Two electrons on a 3-sphere, between two solvable couplings

Two electrons on the surface of a 3-sphere in ℝ⁴ have H = −½(∇₁² + ∇₂²) + V, with V = 15/r along the chord r, for unit radius. For a radius of 15 bohr the energy is E/225 hartree. E is the lowest level of symmetry ¹S, whose states are functions of r alone.

Bounds are rounded outwards (lower ones down, upper ones up), and λ's fraction of the way between the solvable couplings is rounded down. Relative errors come from the printed numbers.

Write the state as f(r) times the free state with orbital momenta 0 and 0. On f, H = K + V, and means ⟨…⟩ have the weight r²(4 − r²)^(1/2) on [0, 2]. Here Krᵏ = ¼k(k + 4) rᵏ − k(k + 1) rᵏ⁻². With V = λ/r and ε = E, f = Σcₖrᵏ needs k(k + 1)cₖ = λcₖ₋₁ + [¼(k − 2)(k + 2) − ε]cₖ₋₂, with c₀ = 1.

To end at degree 4 the series needs ε = 8, and then c₁ = (1/2)λ, c₂ = −4/3 + (1/12)λ², c₃ = −(113/288)λ + (1/144)λ³, c₄ = 1/3 − (233/5760)λ² + (1/2880)λ⁴ and c₅ = (1627/34560)λ − (343/172800)λ³ + (1/86400)λ⁵. The largest zero of c₅, λ² = 343/4 + √(52569/16), λ ≈ 11.96118, gives the nodeless ground state f ≈ 1 + 5.981r + 10.59r² + 7.191r³ + 1.653r⁴.

To end at degree 5 the series needs ε = 45/4, and then c₁ = (1/2)λ, c₂ = −15/8 + (1/12)λ², c₃ = −(55/96)λ + (1/144)λ³, c₄ = 99/128 − (121/1920)λ² + (1/2880)λ⁴, c₅ = (539/3840)λ − (67/19200)λ³ + (1/86400)λ⁵ and c₆ = −429/7168 + (2651/322560)λ² − (19/172800)λ⁴ + (1/3628800)λ⁶. The largest zero of c₆, λ ≈ 17.40429, gives likewise f ≈ 1 + 8.702r + 23.37r² + 26.64r³ + 13.54r⁴ + 2.529r⁵.

ε(λ) is concave, being a minimum of linear functions, and λ = 15 lies at least 0.55828 of the way from 11.96118 to 17.40429, so ε ≥ 8 + 0.55828 × 13/4 ≥ 9.814. The two exact states, used as trial states, give the tangents 8 + 3.03882 × 0.606784 ≤ 9.8440 and 45/4 − 2.40429 × 0.588994 ≤ 9.8339, whose slopes are their means of 1/r.

At λ = 15 itself, take ε = 9.74, the best from a scan, and stop at degree 5, working with exact coefficients and rounding only for display:
f ≈ 1 + 7.5r + 17.127r² + 16.102r³ + 6.3049r⁴ + 0.74249r⁵
(K + V − 9.74)f ≈ 0.1669r⁴ + 1.121r⁵.
Both are positive, so Barta gives ε ≥ 9.74.
With 10.42 and degree 4:
f ≈ 1 + 7.5r + (1276/75)r² + 15.535r³ + 5.3396r⁴
(K + V − 10.42)f ≈ −0.2239r³ − 12.92r⁴.
Their signs differ everywhere, so the mean energy is lower and ε ≤ 10.42.

⟨Krᵏ⟩ = 0 and ⟨r⟩ = μ = (64/15)/π ≈ 1.358122 give ⟨r²⟩ = 2, ⟨r³⟩ = (16/7)μ, ⟨r⁴⟩ = 5, ⟨r⁵⟩ = (128/21)μ, ⟨r⁶⟩ = 14, ⟨r⁷⟩ = (4096/231)μ and ⟨r⁸⟩ = 42, and so on. So Barta's unrounded f has ⟨f²⟩ ≈ 24950, mean 9.74 + 0.08619805 and variance 0.0003786. The series ends at degree 6 with one change of sign at λ ≈ 14.41, where the second level is therefore at least 15, and it rises with λ, so Temple subtracts 0.0003786/(15 − 9.82619805).

Against the estimate ε ≈ 9.82613043 from 14 powers:
method | ε | relative error
chord | ≥ 9.814 | 0.12%
series of degree 5 | ≥ 9.74 | 0.88%
Temple | ≥ 9.8261248 | 5.7×10⁻⁵%
better tangent | ≤ 9.8339 | 0.079%
series of degree 4 | ≤ 10.42 | 6.0%
mean of Barta's f | ≤ 9.826199 | 0.00070%
Hence 9.8261248 ≤ E ≤ 9.826199.